A sum of squares for a multi-spin Ising model in a transverse field on an open chain of four sites

Each site has a spin ½ with Pauli matrices X, Y, Z, and a string is a product of these. Enclose the lowest eigenvalue E₀ of
  (a) H = 3Z₁Z₂Z₃ + 3Z₂Z₃Z₄ − 5X₁ − X₂ − X₃ − 5X₄
  (b) H = −Z₁Z₂Z₃ − Z₂Z₃Z₄ − 5X₁ − 4X₂ − 4X₃ − 5X₄
  (c) H = −Z₁Z₂Z₃ − Z₂Z₃Z₄ − 4X₁ − 3X₂ − 3X₃ − 4X₄
  (d) H = 3Z₁Z₂Z₃ + 3Z₂Z₃Z₄ − 2X₁ − 2X₂ − 2X₃ − 2X₄

Bounds are rounded outwards (lower ones down, upper ones up). Unless stated otherwise, percentages come from the rounded numbers as printed.

(a) Giving each term its own lowest eigenvalue, E₀ ≥ −18. The aim is to write the energy as a constant plus squares A†A, whose means cannot be negative. H is unchanged by the site permutation (1 4)(2 3). Average the ground state over the group that this generates, and write ≃ between operators that then have equal means. Then H ≃ 6Z₁Z₂Z₃ − 10X₁ − 2X₂. In A†A, two strings with real coefficients leave a cross term only if they commute, and a relative factor i reverses that. Take
  A₁ = 4 + 9Z₁Z₂Z₃ − 8iZ₁Z₂Y₃
    A₁†A₁ = 161 + 72Z₁Z₂Z₃ − 144X₃ ≃ 161 + 72Z₁Z₂Z₃ − 144X₂
  A₂ = 9Z₄ − 8iY₄ + 4Z₂Z₃
    A₂†A₂ = 161 − 144X₄ + 72Z₂Z₃Z₄ ≃ 161 − 144X₁ + 72Z₁Z₂Z₃
Let W = A₁†A₁ + 5A₂†A₂, and compare it with the energy term by term:
operator | coefficient in W | in 72H
Z₁Z₂Z₃ | 72 + 5·72 = 432 | 432
X₁ | 5·(−144) = −720 | −720
X₂ | −144 | −144
1 | 161 + 5·161 = 966 | 0
So 72H ≃ W − 966. As ⟨W⟩ ≥ 0, E₀ ≥ −161/12 ≥ −13.4167.

For an upper bound, start from the state with X₁ = X₂ = X₃ = X₄ = 1. With c = cos θ and s = sin θ, U = exp(iθG/2) has U†PU = cP + i·sPG if P anticommutes with G. Apply U in turn for
  G = Z₂Z₃Y₄, c₁ = 12/13, s₁ = −5/13
  G = Y₁Z₂Z₃, c₂ = 12/13, s₂ = −5/13
Only products of the fixed strings have nonzero means in the starting state, so ⟨Z₁Z₂Z₃⟩ = s₂ = −5/13, ⟨Z₂Z₃Z₄⟩ = s₁ = −5/13, ⟨X₁⟩ = c₂ = 12/13, ⟨X₂⟩ = ⟨X₃⟩ = c₁c₂ = 144/169, ⟨X₄⟩ = c₁ = 12/13. This gives ⟨H⟩ = 3·(−5/13) + 3·(−5/13) − 5·(12/13) − 144/169 − 144/169 − 5·(12/13) = −2238/169 ≤ −13.2426.

Hence −13.4167 ≤ E₀ ≤ −13.2426, a gap of 1.3% of the trial energy's depth below the spectrum's mean (at 0). Numerically (uncertified) E₀ ≈ −13.2498, so the lower bound has 96% of the slack. Of the unrounded lower bound's slack in the ground state, in shares rounded to add up, the squares in turn hold 90%, 10%.

(b) Term by term, E₀ ≥ −20. Average as before. Then H ≃ −2Z₁Z₂Z₃ − 10X₁ − 8X₂. Take
  A₁ = 9 − Z₁Z₂Z₃ − 5X₁ − 4X₃
    A₁² = 123 − 18Z₁Z₂Z₃ − 90X₁ − 72X₃ + 40X₁X₃ ≃ 123 − 18Z₁Z₂Z₃ − 90X₁ − 72X₂ + 40X₁X₃
Let W = A₁²:
operator | in W | in 9H
Z₁Z₂Z₃ | −18 | −18
X₁ | −90 | −90
X₂ | −72 | −72
X₁X₃ | 40 | 0
1 | 123 | 0
So 9H ≃ W − 123 − 40X₁X₃. As ⟨W⟩ ≥ 0 and no string's mean exceeds 1 in size, E₀ ≥ (−123 − 40)/9 = −163/9 ≥ −18.1112.

For an upper bound, take the state with X₁ = X₂ = X₃ = X₄ = 1. Only products of the fixed strings have nonzero means, so ⟨Z₁Z₂Z₃⟩ = ⟨Z₂Z₃Z₄⟩ = 0. This gives ⟨H⟩ = −5 − 4 − 4 − 5 = −18.

Hence −18.1112 ≤ E₀ ≤ −18, a gap of 0.62% of the trial energy's depth below the spectrum's mean (at 0). Numerically E₀ ≈ −18.0770, so the upper bound has 69% of the slack.

(c) Term by term, E₀ ≥ −16. Average as before. Then H ≃ −2Z₁Z₂Z₃ − 8X₁ − 6X₂. Take
  A₁ = 6 − Z₁Z₂Z₃ − 3X₁ − 3X₂
    A₁² = 55 − 12Z₁Z₂Z₃ − 36X₁ − 36X₂ + 18X₁X₂
Let W = A₁²:
operator | in W | in 6H
Z₁Z₂Z₃ | −12 | −12
X₁ | −36 | −48
X₂ | −36 | −36
X₁X₂ | 18 | 0
1 | 55 | 0
So 6H ≃ W − 55 − 12X₁ − 18X₁X₂. Thus E₀ ≥ (−55 − 12 − 18)/6 = −85/6 ≥ −14.1667.

For an upper bound, take the state with X₁ = X₂ = X₃ = X₄ = 1. Then ⟨Z₁Z₂Z₃⟩ = ⟨Z₂Z₃Z₄⟩ = 0. This gives ⟨H⟩ = −4 − 3 − 3 − 4 = −14.

Hence −14.1667 ≤ E₀ ≤ −14, a gap of 1.2% of the trial energy's depth below the spectrum's mean (at 0). Numerically E₀ ≈ −14.1001, so the upper bound has 60% of the slack.

(d) Term by term, E₀ ≥ −14. Average as before. Then H ≃ 6Z₁Z₂Z₃ − 4X₁ − 4X₂. Take
  A₁ = 3X₁ − 4X₂ + 2iY₂Z₃Z₄ + Z₁Z₄
    A₁†A₁ = 30 − 24X₁X₂ + 16Z₂Z₃Z₄ − 8Z₁X₂Z₄ ≃ 30 − 24X₁X₂ + 16Z₁Z₂Z₃ − 8Z₁X₂Z₄
  A₂ = 6 + 3Z₂Z₃Z₄ − 3X₃ − 3X₄ + iZ₁Z₂Y₃
    A₂†A₂ = 64 + 36Z₂Z₃Z₄ − 36X₃ − 36X₄ + 6Z₁X₃Z₄ + 18X₃X₄ + 6Z₁Z₂Z₃ ≃ 64 + 42Z₁Z₂Z₃ − 36X₂ − 36X₁ + 6Z₁X₂Z₄ + 18X₁X₂
Let W = 3A₁†A₁ + 4A₂†A₂:
operator | in W | in 36H
Z₁Z₂Z₃ | 3·16 + 4·42 = 216 | 216
X₁ | 4·(−36) = −144 | −144
X₂ | 4·(−36) = −144 | −144
X₁X₂ | 3·(−24) + 4·18 = 0 | 0
Z₁X₂Z₄ | 3·(−8) + 4·6 = 0 | 0
1 | 3·30 + 4·64 = 346 | 0
So 36H ≃ W − 346. Thus E₀ ≥ −173/18 ≥ −9.6112.

For an upper bound, start from the state with X₁ = X₂ = X₃ = X₄ = 1. Apply U in turn for
  G = Z₂Z₃Y₄, c₁ = 15/17, s₁ = −8/17
  G = Y₁Z₂Z₃, c₂ = 15/17, s₂ = −8/17
Then ⟨Z₁Z₂Z₃⟩ = s₂ = −8/17, ⟨Z₂Z₃Z₄⟩ = s₁ = −8/17, ⟨X₁⟩ = c₂ = 15/17, ⟨X₂⟩ = ⟨X₃⟩ = c₁c₂ = 225/289, ⟨X₄⟩ = c₁ = 15/17. This gives ⟨H⟩ = 3·(−8/17) + 3·(−8/17) − 2·(15/17) − 2·(225/289) − 2·(225/289) − 2·(15/17) = −2736/289 ≤ −9.4671.

Hence −9.6112 ≤ E₀ ≤ −9.4671, a gap of 1.5% of the trial energy's depth below the spectrum's mean (at 0). Numerically E₀ ≈ −9.5440, so the upper bound has 53% of the slack. The squares hold 31%, 69%.